Free energy of a spin-1/2 Heisenberg cluster on an open chain of 9

Quantum spins a, b, c, d, e, f, g, h, i of size 1/2 have H = ΣJ S·S′ = a·b + c·d + e·f + g·h + 3 (b·c + d·e + f·g + h·i). With ħ and Boltzmann's constant 1, bound F = −T ln Z at T = 1.

Bounds are rounded outwards (lower ones down, upper ones up), and the gaps between them come from the printed numbers.

There are 2⁹ = 512 states. With X = S(S + 1) = 3/4, the means mₙ of Hⁿ over them are m₁ = 0, m₂ = ΣJ²XX′/3 = (4×(3/4)² + 4×9×(3/4)²)/3 = 15/2 and, with no triangles, m₃ = −ΣJ³XX′/6 = −(4×(3/4)² + 4×27×(3/4)²)/6 = −21/2. Exact integer traces give the next ones as 4965/32, −20595/32, 1473159/256, −608433/16.

Adding angular momenta, a·b ≥ −3/4, 3 b·c ≥ −9/4, c·d ≥ −3/4, 3 d·e ≥ −9/4, e·f ≥ −3/4, 3 f·g ≥ −9/4, g·h ≥ −3/4 and 3 h·i ≥ −9/4, so H ≥ −12. Parallel spins give the ceiling 4.

Z/512 is the mean over the spectrum of φ(x) = exp(−x), whose derivatives alternate in sign. A Gauss, Radau or Lobatto rule replaces the spectrum by a few weighted nodes with the same first K moments. It fixes none, one or both of those two ends as nodes, and the others are the roots of an orthogonal polynomial. By Hermite's remainder it overestimates Z if it has a node at −12, and otherwise underestimates it.
K = 2: Radau gives (5/101) φ(−12) + (96/101) φ(5/8) ≈ 8057 + 1, so F ≥ −15.233.
   Radau gives (32/47) φ(−15/8) + (15/47) φ(4) ≈ 4.440 + 0.006, so F ≤ −7.730.
K = 3: Lobatto gives (47/3104) φ(−12) + 0.7196 φ(−11/9) + (399/1504) φ(4) ≈ 2464.4 + 2.4 + 0.005, so F ≥ −14.050.
   Gauss, from the roots of 10x² + 14x − 75, gives 0.37618 φ((−7 − √799)/10) + 0.6238 φ((−7 + √799)/10) ≈ 12.794 + 0.074, so F ≤ −8.793.
K = 4: Radau, from the roots of 2128x² + 584x − 14463, gives 0.0052534 φ(−12) + 0.45916 φ(−2.748) + 0.53559 φ(2.473) ≈ 855.0 + 7.2 + 0.05, so F ≥ −12.998.
   Radau, from the roots of 752x² + 3448x − 1149, gives 0.18875 φ(−4.8971) + 0.6292 φ(0.3120) + 0.1820 φ(4) ≈ 25.27 + 0.46 + 0.003, so F ≤ −9.486.
K = 5: Lobatto, from the roots of 116912x² + 383296x − 365337, gives 0.002100 φ(−12) + 0.2617 φ(−4.050) + 0.5761 φ(0.7716) + 0.1601 φ(4) ≈ 341.8 + 15.0 + 0.3 + 0.003, so F ≥ −12.117.
   Gauss, from the roots of x³ + 4.1283x² − 14.908x − 20.462, gives 0.092227 φ(−6.0364) + 0.5285 φ(−1.120) + 0.3793 φ(3.028) ≈ 38.59 + 1.62 + 0.02, so F ≤ −9.932.
K = 6: Radau, from the roots of x³ + 2.671x² − 15.31x − 10.56, gives 0.00087585 φ(−12) + 0.1384 φ(−5.217) + 0.5255 φ(−0.6360) + 0.3352 φ(3.182) ≈ 142.5 + 25.5 + 1.0 + 0.01, so F ≥ −11.369.
   Radau, from the roots of x³ + 7.4779x² + 0.45073x − 25.580, gives 0.049268 φ(−6.8704) + 0.3901 φ(−2.257) + 0.4355 φ(1.650) + 0.1251 φ(4) ≈ 47.46 + 3.73 + 0.08 + 0.002, so F ≤ −10.175.

Twenty traces took 0.2 s. Gaps are relative to −T ln 512 − F, which is 4.21 at the last row's midpoint, and some odd K are skipped.
K | F ≥ | F ≤ | gap
6 | −11.369 | −10.175 | 28%
7 | −10.945 | −10.346 | 14%
8 | −10.628 | −10.406 | 5.3%
9 | −10.520 | −10.437 | 2.0%
10 | −10.478 | −10.450 | 0.67%
12 | −10.45322 | −10.45247 | 0.018%
14 | −10.452573 | −10.452550 | 0.00055%
15 | −10.4525567 | −10.4525529 | 9.0×10⁻⁵%
For the lower bound at K = 6, the floor −9.18 from a certified diagonalization gives −10.611.

Lieb's coherent-state bounds put Z/512 between those of classical spins of lengths S and S + 1. On this tree they are products of sinh(u)/u over bonds, where u is |J|/T times the two lengths. The shorter spins have u = 1/4 (×4), 3/4 (×4) and the longer ones 9/4 (×4), 27/4 (×4), so −25.77 ≤ F ≤ −6.64.

The susceptibility has χT = tr M²e^(−H/T)/Z, with M = ΣSᶻ. The same rules bound that trace, on the spectrum weighted by M², and it is divided by the opposite bound on Z. The mean of M² over all states is ΣX/3 = 9/4, that of M²H is (2/9)ΣJXX′ = 2, and higher powers of H give 251/16, 139/8, 29791/128, −7379/128. With K = 12:
T | F ≥ | F ≤ | χT ≥ | χT ≤
4 | −25.987 | −25.986 | 1.726 | 1.727
2 | −14.651 | −14.650 | 1.223 | 1.224
1 | −10.454 | −10.452 | 0.569 | 0.571
1/2 | −9.64 | −9.53 | 0.21 | 0.53
1/4 | −10.49 | −9.33 | 0.002 | no useful bound